Weighted clusters for the spin-1/2 XXZ model on the ruby lattice, J = (1, 1), Δ = 0.5

Spins 1/2 sit on the infinite ruby lattice (3.4.6.4). Its 2D cell has six sites (A1 to A6), and A4(0,1) is A4 shifted by (0,1) cells. Each cell's twelve bonds form two symmetry classes:
class 1, J₁ = 1: A1–A3, A1–A6, A2–A4, A2–A5, A3–A6, A4–A5 (making triangles)
class 2, J₂ = 1: A1–A2, A1–A4(0,1), A2–A3(−1,0), A3–A5(0,1), A4–A6(−1,0), A5–A6 (making hexagons)
H = Σ J (SˣᵢSˣⱼ + SʸᵢSʸⱼ + Δ SᶻᵢSᶻⱼ) counts each bond once, with Δ = 0.5 and ħ = 1. Bound the ground-state energy per site, e.

Bounds are rounded outwards (lower ones down, upper ones up). Unless stated otherwise, gaps and percentages come from the printed numbers.

Let t₁, t₂ be the means of ⟨SˣSˣ + SʸSʸ⟩ over each class and z₁, z₂ those of ⟨SᶻSᶻ⟩ over each class. Then e = t₁ + t₂ + 0.5 z₁ + 0.5 z₂. One bond splits by its total Sᶻ, with levels −0.625, 0.375, 0.125. Term by term, e ≥ −2 × 0.625 = −1.2500.

Any state bounds e from above. These repeat a unit along the given cell vectors, perhaps with commuting or disjoint gates on top, so that interval arithmetic can evaluate them on the infinite lattice.
optimized unit | repeated by | e ≤
18 unentangled spins | (1,1) (1,−2) | −0.375 + 10⁻⁶
18 spins with 36 commuting gates exp(−iθSᶻSᶻ), one a bond, in local axes | (1,1) (1,−2) | −0.4575
one 12-site and one 6-site cluster | (1,1) (1,−2) | −0.4354
one 12-site and one 6-site cluster joined by four 4-site gates | (1,1) (1,−2) | −0.4675

For Anderson's cluster bound, spread one cell's total couplings, 6 for t₁, 6 for t₂, 3 for z₁ and 3 for z₂, over the matching terms in a cluster, to make an operator W. Averaged over its symmetry copies, ⟨W⟩ = 6e in the ground state, so e ≥ λ/6 for its lowest eigenvalue λ. The weights can be tuned, and other terms added with weights that cancel over equivalent places, since neither changes that average. These are six of 50 clusters tried with tuned weights, each the best trade-off of bound and simplicity in its size range, except V, picked as a weaker contrast:
I, A1 with its four neighbours: A1, A3, A6, A2, A4(0,1)
II, A1 with its four neighbours and three further sites: A1, A2, A4(0,1), A3(−1,0), A6(−1,1), A5(−1,1), A3, A6
III, a class-2 bond with its six neighbours and two further sites: A1, A2, A5, A6, A3, A4, A3(−1,0), A4(0,1), A5(−1,1), A6(−1,1)
IV, A1 with its four neighbours and seven further sites: A1, A2, A4(0,1), A3(−1,0), A6(−1,1), A5(−1,1), A3, A6, A5, A5(0,1), A4, A2(0,1)
V, a class-1 triangle with its six neighbours and three further sites: A1, A3, A6, A2, A5, A2(1,0), A4(1,0), A4(0,1), A5(0,1), A4, A2(0,1), A5(1,0)
VI, A1 with its four neighbours and nine further sites: A1, A2, A4(0,1), A3(−1,0), A6(−1,1), A5(−1,1), A3, A6, A5, A5(0,1), A4, A2(0,1), A2(1,0), A4(1,0)

The table has certified lower bounds on e, with the number of free weights in brackets. The gap is from a row's best bound to the best trial state's energy, relative to that energy's magnitude, 0.4675.
cluster | sites | bonds by class | equal weights | tuned weights | added pair terms | added four-site terms | gap | seconds
I | 5 | 3+2 | −0.6299 | −0.5440 (2) | none free | none free | 16% | 0.1
II | 8 | 3+6 | −0.6031 | −0.5340 (6) | −0.5242 (14) | −0.5230 (74) | 12% | 1
III | 10 | 6+7 | −0.5723 | −0.5269 (12) | −0.5198 (30) | not run | 11% | 1
IV | 12 | 9+8 | −0.5558 | −0.5159 (14) | −0.5091 (46) | not run | 8.9% | 4
V | 12 | 12+6 | −0.5557 | −0.5301 (4) | −0.5270 (6) | not run | 13% | 1
VI | 14 | 10+10 | −0.5603 | −0.5096 (18) | −0.5029 (66) | not run | 7.6% | 28
On VI, tuned weights close 55% of the gap from −0.5603 and added pair terms 7.2%. The 10 sites of III beat the 12 of V by 0.0072.

Number the sites of IV from 1 to 12. Each row's terms share its weight evenly.
for | terms | equal weight | mean in a ground state of that W | tuned weight
t₁ | 1–7, 1–8 | 4/3 | −0.104 | 1.66
t₁ | 2–9, 3–10 | 4/3 | −0.067 | 1.42
t₁ | 2–11, 3–12 | 4/3 | −0.054 | 1.41
t₁ | 7–8 | 2/3 | −0.200 | 0.61
t₁ | 9–11, 10–12 | 4/3 | −0.312 | 0.9
t₂ | 1–2, 1–3 | 1.5 | −0.299 | 3.94
t₂ | 2–4, 3–5 | 1.5 | −0.318 | 1.72
t₂ | 4–6, 5–6 | 1.5 | −0.328 | 0.16
t₂ | 7–10, 8–9 | 1.5 | −0.333 | 0.18
z₁ | 1–7, 1–8 | 2/3 | −0.040 | 1.15
z₁ | 2–9, 3–10 | 2/3 | −0.024 | 0.89
z₁ | 2–11, 3–12 | 2/3 | −0.025 | 0.92
z₁ | 7–8 | 1/3 | −0.086 | 0.08
z₁ | 9–11, 10–12 | 2/3 | −0.139 | −0.04
z₂ | 1–2, 1–3 | 0.75 | −0.115 | 1.64
z₂ | 2–4, 3–5 | 0.75 | −0.128 | 1.07
z₂ | 4–6, 5–6 | 0.75 | −0.134 | 0.26
z₂ | 7–10, 8–9 | 0.75 | −0.141 | 0.03
Equal weights let t₁ be −0.312 on 9–11 but −0.054 on the equivalent 2–11. Tuning gives these two terms the weights 0.45 and 0.71, and both means become −0.135 in a mixture of the tuned W's lowest states. For total Sᶻ = 0, 1, 2, 3, 4, W's lowest levels are −3.0956, −3.0945, −3.0233, −2.8791, −2.5050, and no other sector goes below the least of them. With these rounded weights, interval Cholesky factorization proves W ≥ −3.0956, so e ≥ −0.5160. The table's −0.5159 comes from a separate certificate, with the weights tuned to seven decimals.

That optimum still tells apart operators that the lattice makes equivalent. Added terms equalize the sets (a), (b) and (c) in turn, each the best of up to four tried, using ten of the 32 further free weights.
set | added terms | mean just before its turn | weight
(a) | SˣSˣ + SʸSʸ on 1–11, 1–12 | 0.094 | −0.3
(a) | SˣSˣ + SʸSʸ on 2–7, 3–8 | 0.096 | 0.45
(a) | SˣSˣ + SʸSʸ on 4–9, 5–10 | 0.105 | 0.54
(a) | SˣSˣ + SʸSʸ on 7–9, 8–10 | 0.050 | −0.35
(a) | SˣSˣ + SʸSʸ on 7–12, 8–11 | 0.044 | −0.34
(b) | Sᶻ₁Sᶻ₁₁, Sᶻ₁Sᶻ₁₂ | 0.017 | −0.06
(b) | Sᶻ₂Sᶻ₇, Sᶻ₃Sᶻ₈ | 0.023 | 0.36
(b) | Sᶻ₄Sᶻ₉, Sᶻ₅Sᶻ₁₀ | 0.025 | 0.16
(b) | Sᶻ₇Sᶻ₉, Sᶻ₈Sᶻ₁₀ | −0.003 | −0.17
(b) | Sᶻ₈Sᶻ₁₁, Sᶻ₇Sᶻ₁₂ | −0.009 | −0.29
(c) | SˣSˣ + SʸSʸ on 1–9, 1–10 | 0.093 | −0.65
(c) | SˣSˣ + SʸSʸ on 2–8, 3–7 | 0.104 | 0.11
(c) | SˣSˣ + SʸSʸ on 4–11, 5–12 | 0.121 | 0.54
The 18 earlier weights are now 2.17, 1.29, 1.56, 0.39, 0.59, 3.93, 2.18, 0.02, −0.13, 1.2, 0.97, 0.8, 0.02, 0.01, 2.37, 0.2, 0.19, 0.24. With this rounding, W ≥ −3.0700, so e ≥ −0.5117, a gain of 0.0043. With unrounded weights, the three steps bring 37.5%, 28.8% and 33.7% of the gain. The table's −0.5091 comes from a separate certificate, with all 46 free weights tuned to seven decimals.

The best lower bound is the table's entry for VI with added pair terms, whose certificate isn't printed. So −0.5029 ≤ e ≤ −0.4675, which is 0.0925 to 0.1279 below the unentangled state's −0.375. Diagonalizing 12 sites with periods (1,0) (1,−2) gives an uncertified −0.4763.
uncertified mean | optimum of cluster VI | best trial state | difference × coefficient in e
t₁ | −0.1302 | −0.1225 | 0.0077
t₂ | −0.2999 | −0.2841 | 0.0158
z₁ | −0.0432 | −0.0396 | 0.0018
z₂ | −0.1023 | −0.0825 | 0.0099
The last column adds up to 0.0352, which differs from cluster VI's gap of 0.0354 owing to rounding.

Retuning cluster IV, without added terms, at other values of Δ gives these bounds, beside its uncertified means:
Δ | e ≥ | t₁ | t₂ | z₁ | z₂
−0.1 | −0.4345 | −0.13 | −0.31 | −0.03 | −0.08
0.1 | −0.4582 | −0.14 | −0.31 | −0.04 | −0.09
0.3 | −0.4852 | −0.14 | −0.31 | −0.04 | −0.10
0.7 | −0.5500 | −0.13 | −0.29 | −0.06 | −0.12
0.9 | −0.5875 | −0.13 | −0.28 | −0.06 | −0.13
1.3 | −0.6712 | −0.12 | −0.26 | −0.07 | −0.15
Used as a trial state at another Δ, the original ground state has energy e + (z₁ + z₂)(Δ − 0.5), which can't be below that row's bound. Since e ≤ −0.4675, Δ = 1.3 gives z₁ + z₂ ≥ (−0.6712 + 0.4675)/0.8 ≥ −0.255 and Δ = −0.1 gives z₁ + z₂ ≤ (−0.4345 + 0.4675)/(−0.6) ≤ −0.055.